Which excitation classes a density-matrix bound needs: HBeOH, (8e, 9o)

The model geometry is linear, with these bond lengths in Å: Be–O 1.39; Be–H1 1.33; O–H2 0.95. H is the Coulomb Hamiltonian of 8 electrons in the 9 natural orbitals of a ¹A₁ CASSCF/def2-SVP solution, with 3 inner orbitals (3 a₁) kept full. This finite model is defined by its integrals in double precision, and its lower bounds say nothing about the continuum.

Orbitals (C2v labels; main atomic weights; outer means beyond the valence shells):
1 (a₁): σ(Be–H1); H1 1s 68%, Be 2s 24%
2 (b₁), 3 (b₂): O 2pπ
4 (a₁): σ(O–H2); O 2p 63%, H2 1s 28%
5 (a₁): σ*(O–H2); H2 1s 51%, O 2p 20%
6 (b₁), 7 (b₂): partly outer O pπ
8 (a₁): σ*(Be–H1); Be 2s 34%, H1 1s 24%, Be 2p 22%
9 (a₁): outer σ

The determinant Φ with occupations |222200000⟩ lies at −90.6311 hartree. E is H's lowest singlet eigenvalue, in millihartree (mEh) from there, and −E will be called the correlation energy. If operators are sorted by whether each index is filled or empty in Φ, which classes tighten the lower bound?

Energy bounds are rounded outwards (lower ones down, upper ones up). The gaps and percentages that follow come from the printed numbers.

⟨H⟩ is linear in the one- and two-electron density matrices (the moments), so its minimum under conditions that every state obeys is a lower bound, here certified in interval arithmetic. The minimizing moments are called the optimum. With annihilators a, occupations n = a†a and their total N, ⟨B†B⟩ ≥ 0 for any linear combination B of monomials aa (D), a†a† (Q) or a†a (G). For aaa (T1) or a†aa (T2), the three-electron terms cancel in ⟨B†B + BB†⟩ ≥ 0. The moments are spin-invariant, and obey the sum rules ⟨X(N − 8)⟩ = ⟨XS_z⟩ = 0 for X = 1 or a†a.

Full CI (1,436 ¹A₁ functions) gives a state Ψ with the leading weights |222200000⟩ 0.957, |211201100⟩ 0.0069, |022200020⟩ 0.0066, |202202000⟩ 0.0042, |220200200⟩ 0.0042, |222020000⟩ 0.0041 and occupations 1.980, 1.978, 1.978, 1.976, 0.022, 0.021, 0.021, 0.019, 0.003. Ψ proves E ≤ −108.129 and is numerically exact, so a lower bound's gap to that is its own slack. DQG gives E ≥ −112.97 in 0.5 s, a gap of 4.841 mEh, or 4.5% of the correlation energy.

Write o for an annihilator on the filled orbitals 1, 2, 3 and 4, and v for one on the empty 5, 6, 7, 8 and 9. The column Φ has ⟨B†B⟩, or ⟨B†B + BB†⟩, in Φ for a monomial B on distinct spin orbitals. Moments are uncertified. Barring one class of monomials from the B of DQG gives:
class | monomials | Φ | E ≥ without it | factor on the gap
oo (D) | C(8,2) = 28 | 1 | −119.52 | ×2.35
ov (D) | 8×10 = 80 | 0 | −115.57 | ×1.54
vv (D) | C(10,2) = 45 | 0 | −120.75 | ×2.61
o†o† (Q) | C(8,2) = 28 | 0 | −116.55 | ×1.74
o†v† (Q) | 8×10 = 80 | 0 | −113.09 | ×1.02
v†v† (Q) | C(10,2) = 45 | 1 | −116.54 | ×1.74
o†o (G) | 8×8 = 64 | 0 | −315 | ×42.7
o†v (G) | 8×10 = 80 | 0 | −575 | ×96.4
v†o (G) | 10×8 = 80 | 1 | −558 | ×92.9
v†v (G) | 10×10 = 100 | 0 | −313 | ×42.3

Without vv, the optimum violates D, for example on orbitals 4 [σ(O–H2)], 5 [σ*(O–H2)] and 9 [outer σ]. Take B₁ = a₄↓a₄↑, B₂ = a₅↓a₅↑ and B₃ = a₉↓a₉↑.
rounded mean of | Ψ | optimum
B₁†B₁ = n₄↑n₄↓ | 0.983 | 0.984
B₂†B₂ = n₅↑n₅↓ | 0.005 | 0.005
B₃†B₃ = n₉↑n₉↓ | 0.001 | 0.001
B₁†B₂ = a†₄↑a†₄↓a₅↓a₅↑ | −0.065 | −0.072
B₁†B₃ = a†₄↑a†₄↓a₉↓a₉↑ | −0.031 | −0.050
B₂†B₃ = a†₅↑a†₅↓a₉↓a₉↑ | 0.002 | −0.001
For B = B₁ + 6B₂ + 6B₃, the last column gives ⟨B†B⟩ = 0.984 + 36×0.005 + 36×0.001 − 12×0.072 − 12×0.050 − 72×0.001 = −0.336, against 0.191 in Ψ.

Without o†o†, the optimum violates Q, for example on orbitals 2 [O 2pπ] and 6 [partly outer O pπ]. Take B₁ = a†₆↑a†₆↓ and B₂ = a†₂↑a†₂↓.
rounded mean of | Ψ | optimum
B₁†B₁ = (1−n₆↑)(1−n₆↓) = 1 − n₆↑ − n₆↓ + n₆↑n₆↓ | 0.9834 | 0.9841
B₂†B₂ = (1−n₂↑)(1−n₂↓) = 1 − n₂↑ − n₂↓ + n₂↑n₂↓ | 0.0049 | 0.0041
B₁†B₂ = a₆↓a₆↑a†₂↑a†₂↓ = a†₂↑a†₂↓a₆↓a₆↑ | −0.0660 | −0.0745
In the last column the cross term's size exceeds the Cauchy–Schwarz limit √(0.9841×0.0041) = 0.0635. For B = B₁ + 10B₂, ⟨B†B⟩ = 0.9841 + 100×0.0041 − 20×0.0745 = −0.0959, against 0.1534 in Ψ.

Without o†v, the optimum violates G, for example on orbitals 2, 3 [O 2pπ] and 6, 7 [partly outer O pπ]. Take B₁ = a†₇↑a₃↑, B₂ = a†₇↓a₃↓ and B₃ = a†₂↑a₆↑.
rounded mean of | Ψ | optimum
B₁†B₁ = n₃↑(1−n₇↑) = n₃↑ − n₃↑n₇↑ | 0.989 | 0.921
B₂†B₂ = n₃↓(1−n₇↓) = n₃↓ − n₃↓n₇↓ | 0.989 | 0.921
B₃†B₃ = (1−n₂↑)n₆↑ = n₆↑ − n₂↑n₆↑ | 0.010 | 0.075
B₁†B₂ = a†₃↑a₇↑a†₇↓a₃↓ = −a†₃↑a†₇↓a₇↑a₃↓ | 0.005 | 0.000
B₁†B₃ = a†₃↑a₇↑a†₂↑a₆↑ = a†₂↑a†₃↑a₇↑a₆↑ | −0.036 | −0.262
B₂†B₃ = a†₃↓a₇↓a†₂↑a₆↑ = a†₂↑a†₃↓a₇↓a₆↑ | −0.047 | −0.262
For B = B₁ + B₂ + 3B₃, the last column gives ⟨B†B⟩ = 0.921 + 0.921 + 9×0.075 + 2×0.000 − 6×0.262 − 6×0.262 = −0.627, against 1.580 in Ψ.

Now add one three-index class to DQG. An eigenvalue is the least value of a condition's mean square over B with coefficients of norm 1, here at the DQG optimum (– if above −10⁻⁵).
class | monomials | Φ | eigenvalue | E ≥ | gap closed
ooo (T1) | C(8,3) = 56 | 1 | – | −112.97 | 0%
oov (T1) | C(8,2)×10 = 280 | 0 | −0.0013 | −112.41 | 12%
ovv (T1) | 8×C(10,2) = 360 | 0 | −0.0020 | −111.55 | 29%
vvv (T1) | C(10,3) = 120 | 1 | – | −112.97 | 0%
o†oo (T2) | 8×C(8,2) = 224 | 0 | −0.00019 | −112.97 | 0%
o†ov (T2) | 8×8×10 = 640 | 0 | −0.0012 | −112.05 | 19%
o†vv (T2) | 8×C(10,2) = 360 | 1 | – | −112.97 | 0%
v†oo (T2) | 10×C(8,2) = 280 | 1 | – | −112.97 | 0%
v†ov (T2) | 10×8×10 = 800 | 0 | −0.0020 | −111.45 | 31%
v†vv (T2) | 10×C(10,2) = 450 | 0 | −0.0013 | −112.67 | 6.2%

Within v†ov, the DQG optimum violates T2, for example on orbitals 4 [σ(O–H2)] and 9 [outer σ]. For B = a†₉↓a₉↑a₄↑ (braces are anticommutators), {B†, B} = n₄↑n₉↑(1−n₉↓) + (1−n₄↑)(1−n₉↑)n₉↓ = n₉↓ + n₄↑n₉↑ − n₄↑n₉↓ − n₉↑n₉↓ has the mean 0.0001 in Ψ, but −0.0003 in that optimum. Alone, this inequality gives E ≥ −112.86, closing 2.3% of the gap.

Two classes in the same B also bring their cross terms. The best six of the 21 pairs within T1 or T2:
pair | their separate shares | E ≥ | gap closed
o†ov with v†vv | 19% and 6.2% | −110.33 | 55%
o†oo with v†ov | 0% and 31% | −110.54 | 50%
o†vv with v†ov | 0% and 31% | −110.66 | 48%
o†ov with v†ov | 19% and 31% | −110.71 | 47%
oov with ovv | 12% and 29% | −110.85 | 44%
oov with vvv | 12% and 0% | −111.18 | 37%

Across o†ov and v†vv, the DQG optimum violates T2, for example on orbitals 2 [O 2pπ], 4 [σ(O–H2)], 6 [partly outer O pπ] and 9 [outer σ]. Take B₁ = a†₄↓a₉↑a₂↑ and B₂ = a†₉↓a₉↑a₆↑.
rounded mean of | Ψ | DQG
{B₁†, B₁} = n₂↑(1−n₄↓)n₉↑ + (1−n₂↑)n₄↓(1−n₉↑) = n₄↓ − n₂↑n₄↓ + n₂↑n₉↑ − n₄↓n₉↑ | 0.00983 | 0.01020
{B₂†, B₂} = n₆↑n₉↑(1−n₉↓) + (1−n₆↑)(1−n₉↑)n₉↓ | 0.00049 | 0.00028
{B₁†, B₂} = [n₉↑ + (1−n₉↑)]a†₂↑a†₉↓a₆↑a₄↓ = a†₂↑a†₉↓a₆↑a₄↓ | −0.00151 | −0.00222
In the last column the cross term's size exceeds the Cauchy–Schwarz limit √(0.01020×0.00028) = 0.00169. For B = B₁ + 4B₂, ⟨B†B + BB†⟩ = 0.01020 + 16×0.00028 − 8×0.00222 = −0.00308, against 0.00559 in Ψ. Alone, this 2×2 block gains next to nothing.

Across o†oo and v†ov, the DQG optimum violates T2, for example on orbitals 2 [O 2pπ], 4 [σ(O–H2)], 5 [σ*(O–H2)] and 6 [partly outer O pπ]. Take B₁ = a†₅↓a₆↓a₄↑ and B₂ = a†₄↓a₄↑a₂↓.
rounded mean of | Ψ | DQG
{B₁†, B₁} = n₄↑(1−n₅↓)n₆↓ + (1−n₄↑)n₅↓(1−n₆↓) = n₅↓ − n₄↑n₅↓ + n₄↑n₆↓ − n₅↓n₆↓ | 0.01350 | 0.01524
{B₂†, B₂} = n₂↓n₄↑(1−n₄↓) + (1−n₂↓)(1−n₄↑)n₄↓ | 0.00589 | 0.00391
{B₁†, B₂} = −[n₄↑ + (1−n₄↑)]a†₄↓a†₆↓a₅↓a₂↓ = −a†₄↓a†₆↓a₅↓a₂↓ | 0.00751 | 0.00804
In the last column the cross term's size exceeds the Cauchy–Schwarz limit √(0.01524×0.00391) = 0.00772. For B = B₁ − 2B₂, ⟨B†B + BB†⟩ = 0.01524 + 4×0.00391 − 4×0.00804 = −0.00128, against 0.00702 in Ψ. Alone, this 2×2 block gains next to nothing.

From the best pair, classes are added according to the eigenvalue that they expose at the last optimum.
added | eigenvalue | spin-adapted operators | E ≥ | gap over −E | DQG gap closed | seconds
o†ov, v†vv | −0.0025 | 415 | −110.33 | 2.0% | 55% | 1.1
v†oo | −0.0096 | 525 | −109.268 | 1.1% | 76% | 1.4
v†ov | −0.00052 | 825 | −108.638 | 0.47% | 89% | 3.3
o†oo | −0.00015 | 913 | −108.488 | 0.33% | 93% | 3.7
o†vv | −0.00010 | 1053 | −108.350 | 0.20% | 95% | 4.8
ooo, oov, ovv, vvv | not calculated | 1377 | −108.350 | 0.20% | 95% | 5.3

With 30% of the operators, o†ov and v†vv bring 57% of what all of T1 and T2 bring.